The equation of state of the Hubbard model on a chain with triangles, four-rings and four sites per cell

Spin-½ electrons move on an infinite one-dimensional lattice with sites A, B, C and D in each cell. Each cell's bonds, with the far end's cell offset in brackets, are of four types:
  α: A–D, C–A(1)
  β: B–C, B–D
  γ: C–D
  δ: C–C(1), D–D(1)
Coordination numbers are 2 for A and B, and 5 for C and D.

  H = −Σ_bonds t T_ij + Σ_sites U d_i,

with T_ij = Σ_σ (c†_iσ c_jσ + h.c.), n_i = n_i↑ + n_i↓ and d_i = n_i↑ n_i↓. Here t = 1 and U = 6. Let e(n) be the ground-state energy per site at n electrons per site. What do bounds on it prove about the chemical potential, the charge gap at n = 3/4 and phase separation?

Bounds are rounded outwards (lower ones down, upper ones up), and the lines' intercepts down. Percentages come from the printed numbers.

Lower bounds come from Anderson's argument. In a symmetry-averaged state equivalent terms have equal means, so one cell of H − μ Σ n_i has the same mean as any cluster operator h with the same total coefficient for each type of term. That mean is at least the lowest level of h over all particle numbers, or the sum of these if several clusters share h. The equivalent sites are C ~ D. The coefficients are optimized on the sites A0 B0 C0 D0 (I) and C0 D0 A1 D1 (II), and then on B0 C0 D0 A1 B1 C1 D1, there with T_ij and S_i·S_j allowed on further pairs (S_i the spin at i), in 1 s a point. Sites are named by position, so B1 is site B of cell 1. Upper bounds are from matrix-product states of bond dimension up to 56. The gap between the two is given relative to the energy that the upper bound gains over uncorrelated sites, filled at random so as to minimize just the on-site terms.

At n = 3/4, with sites numbered from 1 as listed, the coefficients on four sites, at μ = 0.79, round to
  h on I = −0.05 T_14 − 0.98 T_23 − 1.02 T_24 + 0.18 T_34 − 0.01 d_1 + 6 d_2 + 1.01 d_3 + 1.15 d_4 + 0.02 n_1 − 0.79 n_2 − 0.05 n_3 − 0.06 n_4.
  h on II = −0.76 T_13 − 1.19 T_34 − 1.18 T_12 − 2 T_24 + 6.01 d_3 + 1.17 d_1 + 4.65 d_2 + 4.02 d_4 − 0.81 n_3 − 0.38 n_1 − 0.61 n_2 − 0.48 n_4.
With 0, 1, 2, … electrons the lowest levels are about 0.00, −1.82, −2.504, −2.506, −2.506, −2.43, −1.75, 0.73, 6.39 on I; 0.00, −3.28, −5.757, −5.762, −5.735, −4.65, −1.08, 4.68, 11.29 on II. The proved minima give e ≥ [−2.5062 − 5.7619 + 0.79 × 3]/4 ≥ −1.475. A separate certificate, not shown, has less rounded coefficients, and its own minima over all particle numbers give −1.474.

The table's other lower bounds, including all those on 7 sites, come from separate certificates that are not shown. Unless stated otherwise, what follows uses the better lower bound in each row. Each certificate holds at every density, as a line of slope μ below e(n).
n | lower bound, 4 sites | lower bound, 7 sites | upper bound | uncorrelated sites | gap | the better bound's line
1/4 | −0.951 | −0.924 | −0.777 | 0 | 19% | −0.087 − 3.348n
1/2 | −1.575 | −1.115 | −0.993 | 0 | 12% | −1.04 − 0.15n
3/4 | −1.474 | −1.058 | −0.933 | 0 | 13% | −1.624 + 0.754n
1 | −1.074 | −0.751 | −0.537 | 0 | 40% | −4.023 + 3.272n
5/4 | 0.159 | 0.365 | 0.573 | 1.500 | 22% | −6.015 + 5.104n
3/2 | 1.725 | 1.832 | 2.071 | 3.000 | 26% | −8.653 + 6.99n
7/4 | 3.677 | 3.691 | 3.846 | 4.500 | 24% | −11.788 + 8.845n
Exactly, e(0) = 0 and e(2) = 6.

Since e is convex, its slopes on either side of n lie between those of any chords to a lower and a higher density. The best chords give:
  n = 1/4: μ ≥ (−0.924 − 0)/0.25 ≥ −3.70 and μ ≤ (−0.993 + 0.924)/0.25 ≤ −0.27
  n = 1/2: μ ≥ (−1.115 + 0.777)/0.25 ≥ −1.36 and μ ≤ (−0.933 + 1.115)/0.25 ≤ 0.73
  n = 3/4: μ ≥ (−1.058 + 0.993)/0.25 ≥ −0.26 and μ ≤ (−0.537 + 1.058)/0.25 ≤ 2.09
  n = 1: μ ≥ (−0.751 + 0.933)/0.25 ≥ 0.72 and μ ≤ (0.573 + 0.751)/0.25 ≤ 5.30
  n = 5/4: μ ≥ (0.365 + 0.537)/0.25 ≥ 3.60 and μ ≤ (2.071 − 0.365)/0.25 ≤ 6.83
  n = 3/2: μ ≥ (1.832 − 0.573)/0.25 ≥ 5.03 and μ ≤ (3.846 − 1.832)/0.25 ≤ 8.06
  n = 7/4: μ ≥ (3.691 − 2.071)/0.25 ≥ 6.48 and μ ≤ (6 − 3.691)/0.25 ≤ 9.24
The charge gap at n = 3/4, the jump of the slope, is at most 2.09 + 0.26 = 2.35. Chords cannot show that it is positive.

If two densities coexist, e is linear between them. That rules out these pairs, and any that enclose them:
  0 and 1/2: mixed with weights 1/2 and 1/2, they have energy at least −0.558, but e(1/4) ≤ −0.777;
  1/4 and 3/4: mixed with weights 1/2 and 1/2, they have energy at least −0.991, but e(1/2) ≤ −0.993;
  3/4 and 5/4: mixed with weights 1/2 and 1/2, they have energy at least −0.347, but e(1) ≤ −0.537;
  1 and 7/4: mixed with weights 2/3 and 1/3, they have energy at least 0.729, but e(5/4) ≤ 0.573;
  3/2 and 2: mixed with weights 1/2 and 1/2, they have energy at least 3.916, but e(7/4) ≤ 3.846.

At a given μ the density minimizes e − μn. A line a + sn and a trial value Φ of e − μn then require a + (s − μ)n ≤ Φ.
  At μ = −1 the state with n = 1/4 reaches −0.527, so n ≥ (−0.527 + 0.087)/(−3.348 + 1) ≥ 0.18 and n ≤ (−0.527 + 1.040)/(−0.15 + 1) ≤ 0.61.
  At μ = 1.5 the state with n = 3/4 reaches −2.058, so n ≥ (−2.058 + 1.040)/(−0.15 − 1.5) ≥ 0.61 and n ≤ (−2.058 + 6.015)/(5.104 − 1.5) ≤ 1.10.
  At μ = 4 the state with n = 1 reaches −4.537, so n ≥ (−4.537 + 1.624)/(0.754 − 4) ≥ 0.89 and n ≤ (−4.537 + 6.015)/(5.104 − 4) ≤ 1.34.
  At μ = 6.5 the state with n = 3/2 reaches −7.679, so n ≥ (−7.679 + 6.015)/(5.104 − 6.5) ≥ 1.19 and n ≤ (−7.679 + 11.788)/(8.845 − 6.5) ≤ 1.76.